The saturation field of the spin-(½, 3/2) Heisenberg two-leg ladder with single-ion anisotropy and biquadratic exchange

Each cell n ∈ ℤ has spins aₙ and bₙ of lengths ½ and 3/2 (ħ = 1), and

H = H₀ − h Sᶻ_total, with H₀ = Σₙ [aₙ·aₙ₊₁ + bₙ·bₙ₊₁ − 2 aₙ·bₙ + 0.5 (bᶻₙ)² − 0.2 (bₙ·bₙ₊₁)²].

Bracket h_sat, the least h at which the polarized state is a ground state.

Bounds and percentage ranges are rounded outwards (lower ends down, upper ends up), but values after ≈ are rounded to the nearest. Excesses come from the printed numbers.

The polarized state has ⟨H₀⟩ = 1/4 + 9/4 − 2 × 3/4 + 0.5 × 9/4 − 0.2 × 81/16 = 1.1125 per cell. A magnon (one spin lowered by a step) of momentum k costs an eigenvalue of h + T, where the Hermitian matrix T has

T_aa = 2 + cos k, T_bb = −2.1 + 2.1 cos k, T_ab = −√3.

With u = cos k, det(h + T) = h² + 3.1uh − 0.1h + 2.1u² + 2.1u − 7.2. This is h² + 3h − 3 at k = 0 and h² − 3.2h − 7.2 at k = π. Over all k, the largest root in h occurs at k = π. Below it a magnon lowers the energy, so h_sat ≥ h₁ = (8 + 2√61)/5 ≈ 4.72410.

N magnons that change H₀ by E prove h_sat ≥ −E/N. A site named twice is lowered twice. On Bloch sums of the magnon pairs a₁b₁, b₁b₁, b₁b₂ and b₁b₃ with momentum 0, H₀ changes by [[−2.1, −2, 0, 0], [−2, −5.6, 2.2√3, 0], [0, 2.2√3, −4.3, 2.1], [0, 0, 2.1, −4.2]], with lowest level at most −9.4820, so h_sat ≥ 4.7410, above h₁. Each row below limits the span from the first magnon to the last, in sites ordered a₁, b₁, a₂, …, which cramps the larger N.

N | greatest span | states | momentum | mean span | h_sat ≥ | above h₁?
2 | 48 | 97 | 0 | 1.8 | 5.0724 | yes
3 | 24 | 601 | π | 5.2 | 5.0659 | yes
4 | 12 | 668 | 0 | 7.1 | 5.0344 | yes
5 | 8 | 496 | π | 6.2 | 4.7218 | no
6 | 6 | 269 | 0 | 5.3 | 4.0196 | no

The two magnons favour b₁b₂ (36%), b₁b₁ (36%) and b₁b₃ (11%), with the rest spread over other configurations. A matrix-product state of bond dimension 16 has ⟨H₀⟩ ≤ −1.70043 and ⟨Sᶻ⟩ ≥ 1.45141 per cell, which gives h_sat ≥ (1.1125 + 1.70043)/(2 − 1.45141) ≥ 5.1275.

From above, H is the sum of the translates of

K = a₁·a₂ + b₁·b₂ − a₁·b₁ − a₂·b₂ + (1/4) [(bᶻ₁)² + (bᶻ₂)²] − (1/5) (b₁·b₂)² − h[(1/2) (aᶻ₁ + aᶻ₂ + bᶻ₁ + bᶻ₂)],

whose polarized state lies below all its states with 1, 2, 3 and 4 magnons beyond h ≈ 4.724, 5.573, 5.085 and 4.294 respectively (no larger number needs more than the highest of these), so h_sat ≤ 5.573. Longer runs of sites, and added terms that cancel between translates, give these upper bounds:

best cluster tried of each length | equal shares | best terms added | excess over 5.1275 | time
a₁…b₂ | 5.573 | 5.573 | 8.7% | 0.1 s
b₁…b₃ | 5.907 | 5.324 | 3.8% | 0.3 s
b₁…a₄ | 5.985 | 5.315 | 3.7% | 0.4 s
a₁…a₄ | 6.086 | 5.303 | 3.4% | 3 s

So 5.1275 ≤ h_sat ≤ 5.303, which exceeds h₁ by 8.5 to 12.3%. The lower bound comes from the matrix-product state, and the upper from the row a₁…a₄, by separate certificates that are not printed.

With coupling g on (bₙ·bₙ₊₁)², and 2, 3 and 4 magnons kept within spans of only 32, 16 and 10 sites, which can understate or hide their binding:

g | h₁ | reached at | from 2 to 4 magnons | best upper bound on b₁…a₄
−0.1 | (41 + √4921)/20 ≈ 5.5575 | k = π | not needed | 5.5575
−0.3 | (23 + √3049)/20 ≈ 3.9109 | k = π | 5.0508 (N = 3) | 5.4546
−0.4 | (7 + √589)/10 ≈ 3.1269 | k = π | 5.2201 (N = 3) | 5.7230
−0.6 | (−1 + √91)/5 ≈ 1.7079 | k = π | 5.7637 (N = 3) | 6.3390
−0.8 | (−3 + √21)/2 ≈ 0.7913 | k = 0 | 6.4168 (N = 3) | 7.0198